Free energy of the Ising model with couplings of both signs on the trilayer square lattice with two types of bond

The infinite trilayer square lattice has sites A, B and C in each cell (x,y). With a bare letter meaning cell 0, the bonds of type 1 are the translates of A–A(1,0), A–A(0,1), A–B, B–C, C–C(1,0) and C–C(0,1); those of type 2 are the translates of B–B(1,0) and B–B(0,1). Each site has a spin + or −, and δᵢⱼ is 1 for equal spins and 0 otherwise. The Boltzmann weight has a factor (3/4)^δᵢⱼ for each bond of type 1 and (6/5)^δᵢⱼ for each bond of type 2. Up to a shift of the energy's zero, that is H = −ΣJσᵢσⱼ with βJ₁ = −0.144 and βJ₂ = 0.091. Z sums these weights on a box of N sites with free boundaries. Bound p = lim (ln Z)/N, which is −βf per site.

Bounds are rounded outwards (lower ones down, upper ones up). Gaps and percentages come from the printed numbers.

The best product state found is uniform. By Gibbs–Bogoliubov, p is at least any state's entropy plus its mean log weight, here ln 2 + ln(3/4) + (1/3) ln(6/5), so p ≥ 0.4662.

Order the sites by y, then x, then letter, and write the weight as a product of one factor W per site, which depends on that site and on a few earlier ones, its shield. Summing over the last site turns its W into a number R(shield), and so on backwards, so each site multiplies Z by between min R and max R. Moving a positive factor from some sites in one W to their translates in another leaves p unchanged, and can make R more even. Each site is numbered 0, and its shield 1, 2, … is the first k of its list, but always includes those before the semicolon, with which it interacts.
A: A(−1,0), A(0,−1); A(1,−1), B(−1,0), B(0,−1), C(−1,0), A(2,−1), B(1,−1), C(0,−1), C(1,−1), B(2,−1), A(3,−1)
B: A, B(−1,0), B(0,−1); C(−1,0), C(0,−1), B(1,−1), C(1,−1), A(1,−1), B(2,−1), C(2,−1), A(−1,0), A(2,−1)
C: B, C(−1,0), C(0,−1); C(1,−1), C(2,−1), B(1,−1), A, C(3,−1), A(1,−1), B(−1,0), B(2,−1), C(−2,0)
Shield states are listed up to reversing all spins.

With nothing moved, only the sites that interact with site 0 matter.
A: W = (3/4)^(δ₀₁ + δ₀₂), so R(++) = 9/16 + 1 = 25/16, R(+−) = 2×3/4 = 3/2.
B: W = (3/4)^δ₀₁ · (6/5)^(δ₀₂ + δ₀₃), so R(+++) = 27/25 + 1 = 52/25, R(++−) = R(+−+) = 9/10 + 6/5 = 21/10, R(+−−) = 3/4 + 36/25 = 219/100.
C: W = (3/4)^(δ₀₁ + δ₀₂ + δ₀₃), so R(+++) = 27/64 + 1 = 91/64, R(++−) = R(+−+) = R(+−−) = 9/16 + 3/4 = 21/16.
Hence 3/2 × 52/25 × 21/16 ≤ e^(3p) ≤ 25/16 × 219/100 × 91/64, and 0.469 ≤ p ≤ 0.528.

At k = 3, move factors from 1,2 of A to 0,3 of A.
A: W = (3/4)^(δ₀₁ + δ₀₂) · (21/20)^(δ₀₃ − δ₁₂), so R(+++) = 9/16 + 20/21 = 509/336, R(++−) = 15/28 + 1 = 43/28, R(+−+) = R(+−−) = 63/80 + 3/4 = 123/80.
B: W = (3/4)^δ₀₁ · (6/5)^(δ₀₂ + δ₀₃), so R(+++) = 27/25 + 1 = 52/25, R(++−) = R(+−+) = 9/10 + 6/5 = 21/10, R(+−−) = 3/4 + 36/25 = 219/100.
C: W = (3/4)^(δ₀₁ + δ₀₂ + δ₀₃), so R(+++) = 27/64 + 1 = 91/64, R(++−) = R(+−+) = R(+−−) = 9/16 + 3/4 = 21/16.
Hence 509/336 × 52/25 × 21/16 ≤ e^(3p) ≤ 123/80 × 219/100 × 91/64, and 0.473 ≤ p ≤ 0.523.

At k = 4, move factors from 1,2 of A to 0,3 of A; 1,2 of B to 0,4 of A; 2,4 of B to 1,0 of C; 1,2 of C to 0,4 of B and 2,3 of C to 0,4 of C.
A: W = (3/4)^(δ₀₁ + δ₀₂) · (27/26)^(δ₀₃ − δ₁₂) · (71/72)^δ₀₄, so R(++++) = 0.555 + 0.963 = 1.518, R(+++−) = 0.5625 + 0.9496 ≈ 1.512, R(++−+) = 0.534 + 1 = 1.534, R(++−−) = 0.542 + 0.986 = 1.528, R(+−++) = R(+−−−) = 0.768 + 0.750 = 1.518, R(+−+−) = R(+−−+) = 0.7788 + 0.7396 ≈ 1.518.
B: W = (3/4)^δ₀₁ · (6/5)^(δ₀₂ + δ₀₃) · (72/71)^δ₁₂ · (65/66)^δ₂₄ · (23/22)^δ₀₄, so R(++++) = 2.126, R(+++−) = 2.155, R(++−+) = 2.138, R(++−−) = 2.185, R(+−++) = 2.141, R(+−+−) = 0.886 + 1.236 = 2.122, R(+−−+) = 0.784 + 1.440 = 2.224, R(+−−−) = 2.221.
C: W = (3/4)^(δ₀₁ + δ₀₂ + δ₀₃) · (66/65)^δ₀₁ · (22/23)^δ₁₂ · (22/21)^(δ₀₄ − δ₂₃), so R(++++) = 1.323, R(+++−) = 1.348, R(++−+) = 1.290, R(++−−) = 1.298, R(+−++) = 1.348, R(+−+−) = 0.571 + 0.786 = 1.357, R(+−−+) = 1.298, R(+−−−) = 0.7269 + 0.5625 ≈ 1.289.
Hence, rounding outwards, 1.512 × 2.121 × 1.289 ≤ e^(3p) ≤ 1.535 × 2.225 × 1.357, and 0.473 ≤ p ≤ 0.512.

At k = 5, move factors from 1,2 of A to 0,3 of A; 1,2 of B to 0,4 of A; 1,3 of B to 0,5 of A; 1,2 of C to 0,4 of B; 1,3 of C to 0,5 of B and 2,3 of C to 0,4 of C.
A: W = (3/4)^(δ₀₁ + δ₀₂) · (33/32)^(δ₀₃ − δ₁₂) · (30/31)^(δ₀₄ + δ₀₅), so R(+++++) = 1.496, R(++++−) = R(+++−+) = 1.483, R(+++−−) = 0.563 + 0.908 = 1.471, R(++−++) = 0.511 + 1 = 1.511, R(++−+−) = R(++−−+) = 1.496, R(++−−−) = 1.482, R(+−+++) = R(+−−−−) = 1.474, R(+−+−−) = R(+−−++) = 1.476, and otherwise R = 1.474.
B: W = (3/4)^δ₀₁ · (6/5)^(δ₀₂ + δ₀₃) · (31/30)^(δ₁₂ + δ₁₃) · (26/25)^(δ₀₄ + δ₀₅), so R(+++++) = 1.247 + 1.068 = 2.315, R(++++−) = R(+++−+) = 2.310, R(+++−−) = 2.308, R(++−++) = R(+−+++) = 1.006 + 1.240 = 2.246, R(++−−−) = R(+−+−−) = 2.271, R(+−−++) = 2.251, R(+−−+−) = R(+−−−+) = 2.278, R(+−−−−) = 2.308, and otherwise R = 2.257.
C: W = (3/4)^(δ₀₁ + δ₀₂ + δ₀₃) · (25/26)^(−δ₀₄ + δ₁₂ + δ₁₃ + δ₂₃), so R(+++++) = R(++++−) = 0.390 + 0.889 = 1.279, R(+++−+) = R(+++−−) = 0.375 + 0.925 = 1.300, R(++−−+) = R(++−−−) = R(+−+−+) = R(+−+−−) = R(+−−++) = R(+−−+−) = 0.541 + 0.750 = 1.291, and otherwise R = 1.284.
Hence, rounding outwards, 1.470 × 2.245 × 1.279 ≤ e^(3p) ≤ 1.511 × 2.316 × 1.300, and 0.480 ≤ p ≤ 0.505.

Next, arbitrary moved factors are optimized for each side separately, the lower one by a local search. The upper bound is then the Markov entropy decomposition, which replaces the entropy per site by that of a site given its shield. Gaps are relative to Δ = p − 0.4662, the gain over uniformly random states, which is 0.0234 at the midpoint of the best bounds.
k | shield states | p ≥ | p ≤ | gap/Δ | time
2 | 10 | 0.469 | 0.528 | 252% | 0.08 s
3 | 12 | 0.475 | 0.522 | 201% | 0.08 s
4 | 24 | 0.477 | 0.504 | 115% | 0.1 s
5 | 48 | 0.4849 | 0.4942 | 40% | 0.1 s
6 | 96 | 0.4868 | 0.4923 | 24% | 0.2 s
8 | 384 | 0.4881 | 0.4910 | 12% | 0.3 s
10 | 1,536 | 0.48923 | 0.48998 | 3.2% | 1 s
12 | 6,144 | 0.48937 | 0.48984 | 2.0% | 23 s

Adding B(0,−1) for A, C(0,−1) for B and C(2,−1) for C at k = 5 divides the gap by 2.9, while adding A(1,−1) for A at k = 3 removes 20% of it. The Bethe approximation, 0.48962, is not excluded by the bounds. At k = 8, the upper bound is 0.528 with nothing moved, no better with one-site factors, 0.4911 with pairs, no better with triples and 0.4910 with four-site factors, as with all factors.

The local distribution that attains the k = 12 upper bound has, uncertified, ⟨δᵢⱼ⟩ = 0.427 on type 1 and ⟨δᵢⱼ⟩ = 0.544 on type 2, against 0.500 and 0.500 in the product state. With the weight (6/5)^(δᵢⱼ) changed to w^(δᵢⱼ), the bounds on p are these.
w | product state ≥ | k = 8 ≥ | k = 8 ≤
10/11 | 0.373 | 0.3941 | 0.3972
11/10 | 0.437 | 0.4574 | 0.4601
8/7 | 0.449 | 0.4708 | 0.4735
6/5 | 0.466 | 0.4881 | 0.4910
5/4 | 0.479 | 0.5029 | 0.5061
4/3 | 0.501 | 0.5266 | 0.5308
5/3 | 0.576 | 0.612 | 0.625